Intermediate Hamiltonians for an algebraic well in two dimensions

In the continuum in two dimensions, H = −∇² + V(r) (ħ = 1, mass ½), with V(r) = −15/(1 + r⁴). Bound the lowest level E with m = 0 and with |m| = 1, by splitting off a solvable Coulomb Hamiltonian H₀ and projecting the rest on N functions. Errors, in brackets, are relative to the binding energy.

Bounds are rounded outwards (lower ones down, upper ones up), and the Sturmians' κ and Z in the safe direction. Errors come from the printed numbers.

Write H = H₀ + W with W > 0. By Cauchy–Schwarz, W ≥ Σ|i⟩(B⁻¹)ᵢⱼ⟨j| for any N functions, where Bᵢⱼ = ⟨i|1/W|j⟩. Bazley takes H₀'s lowest eigenstates, so the levels are bounded below by those of an N×N matrix, but capped at the first level of H₀ that is left out. Ritz's upper bound uses ⟨i|W|j⟩ in place of B⁻¹. Integrals and eigenvalues are enclosed in interval arithmetic, and errors are measured from the middle of a validated node count's interval. The tables give that matrix's lowest eigenvalue, the cap, and the resulting bounds.

For m = 0, −10.178060 < E < −10.178059, and the next level is between −1.053 and −1.052. The base potential −9.1/r leaves W = 9.1/r − 15/(1 + r⁴). H₀'s levels begin −82.81, −8281/900 and −3.3124, and its first two reduced radial functions are √r e^(−91r/10) and (1 − 91r/15)√r e^(−91r/30). In the first, ⟨1/W⟩ ≈ 0.01776167, whose inverse 56.3010 replaces ⟨W⟩ ≈ 150.636. For N = 2, with normalized functions, B ≈ [[0.0177617, −0.0187522], [−0.0187522, 0.613299]] and B⁻¹ ≈ [[58.1790, 1.77888], [1.77888, 1.68492]].
N | matrix's lowest | cap | lower | Ritz | lower, next level
1 | −26.51 | −8281/900 | −26.6 (161%) | 67.9 (767%) | −9.21 (775%)
2 | −24.81 | −3.3124 | −24.9 (145%) | −8.8 (14%) | −7.34 (597%)
3 | −24.52 | −1.69 | −24.6 (142%) | −9.0 (12%) | −7.34 (597%)
4 | −24.42 | −8281/8100 | −24.5 (141%) | −9.0 (12%) | −7.34 (597%)
6 | −24.34 | −0.49 | −24.4 (140%) | −9.0 (12%) | −7.34 (597%)

Bound Coulomb states are not complete, but the Sturmians Sₙ, which are √r e^(−κr) times Laguerre polynomials orthonormal in the weight 1/r, are. With a base −Z/r, they make H₀ + κ² diagonal, with entries 2κ(n + 0.5) − Z for n = 0, 1, …. Projecting W on Sₙ/r then proves E ≥ −κ² if that diagonal plus B⁻¹ is positive, and no omitted entry is negative. Any Z ≥ 8.6 keeps W positive, and Z is taken about as large as the omitted entries allow. The Ritz column uses its own κ, at which −κ² is its result. For N = 1, κ = 3.262 and Z = 9.78 give the entries −6.518 and 0.006, and B⁻¹ ≈ 6.51881 lifts the first to 0.00081. For N = 2, κ = 3.204 and Z = 16 give the entries −12.796, −6.388 and 0.02. Then B ≈ [[0.074739674, −0.013860208], [−0.013860208, 0.099945825]], and the sum [[0.936948, 1.90445], [1.90445, 3.88152]] has determinant 0.0099.
N | κ | Z | lower | Sturmian Ritz | time
1 | 3.262 | 9.78 | −10.65 (4.6%) | −6.9 (32%) | 80 ms
2 | 3.204 | 16 | −10.266 (0.86%) | −10.04 (1.4%) | 0.2 s
3 | 3.1921 | 22 | −10.190 (0.12%) | −10.06 (1.2%) | 0.3 s
4 | 3.19087 | 28 | −10.1817 (0.036%) | −10.164 (0.14%) | 0.5 s
6 | 3.190363 | 41 | −10.17842 (0.0035%) | −10.1740 (0.040%) | 1.0 s
From below, one Sturmian beats the best result with six bound states.

For |m| = 1, −4.89502 < E < −4.89501. With the base −9.1/r, H₀'s levels begin −8281/900, −3.3124 and −1.69, and its first two reduced radial functions are r^(3/2) e^(−91r/30) and (1 − 91r/75)r^(3/2) e^(−91r/50). In the first, ⟨1/W⟩ ≈ 0.513561, whose inverse 1.94719 replaces ⟨W⟩ ≈ 6.61584. For N = 2, with normalized functions, B ≈ [[0.513561, −0.0188844], [−0.0188844, 0.298402]] and B⁻¹ ≈ [[1.95173, 0.123515], [0.123515, 3.35900]].
N | matrix's lowest | cap | lower | Ritz
1 | −7.254 | −3.3124 | −7.26 (48%) | −2.58 (47%)
2 | −7.251 | −1.69 | −7.26 (48%) | −3.41 (30%)
3 | −7.247 | −8281/8100 | −7.25 (48%) | −3.56 (27%)
4 | −7.244 | −0.684380 | −7.25 (48%) | −3.62 (26%)
6 | −7.241 | −0.368044 | −7.25 (48%) | −3.67 (25%)

The deeper base −33/r, tuned for N = 6, has the levels −121, −43.56 and −1089/49. In its lowest state, ⟨1/W⟩ ≈ 0.00615089, whose inverse 162.578 replaces ⟨W⟩ ≈ 227.052. For N = 2, with normalized functions, B ≈ [[0.00615089, −0.00264207], [−0.00264207, 0.0213568]] and B⁻¹ ≈ [[171.702, 21.2414], [21.2414, 49.4513]].
N | matrix's lowest | cap | lower | Ritz
1 | 41.58 | −43.56 | −43.6 (791%) | 107 (2290%)
2 | −2.577 | −1089/49 | −22.3 (356%) | −0.12 (98%)
3 | −4.9099 | −121/9 | −13.45 (175%) | −4.859 (0.74%)
4 | −4.9104 | −9 | −9.00 (84%) | −4.859 (0.74%)
6 | −4.9116 | −4.84 | −4.912 (0.35%) | −4.870 (0.51%)
The cap sets the lower bound on E at N = 1, 2, 3 and 4.

With Sturmians, the entries are 2κ(n + 1.5) − Z. For N = 1, κ = 2.32 and Z = 11.5 give the entries −4.54 and 0.1, and B⁻¹ ≈ 4.55501 lifts the first to 0.015. For N = 2, κ = 2.232 and Z = 15.6 give the entries −8.904, −4.44 and 0.024. Then B ≈ [[0.11221654, −0.0033551481], [−0.0033551481, 0.088706927]], and the sum [[0.017431, 0.33743], [0.33743, 6.8458]] has determinant 0.0055.
N | κ | Z | lower | Sturmian Ritz | time
1 | 2.32 | 11.5 | −5.39 (10%) | −4.41 (9.9%) | 0.1 s
2 | 2.232 | 15.6 | −4.982 (1.8%) | −4.41 (9.9%) | 0.4 s
3 | 2.2199 | 19 | −4.928 (0.67%) | −4.74 (3.2%) | 0.4 s
4 | 2.2152 | 24 | −4.908 (0.27%) | −4.869 (0.53%) | 0.6 s
6 | 2.21294 | 33 | −4.8972 (0.045%) | −4.878 (0.35%) | 1.3 s
From below, four Sturmians beat the best result with six bound states.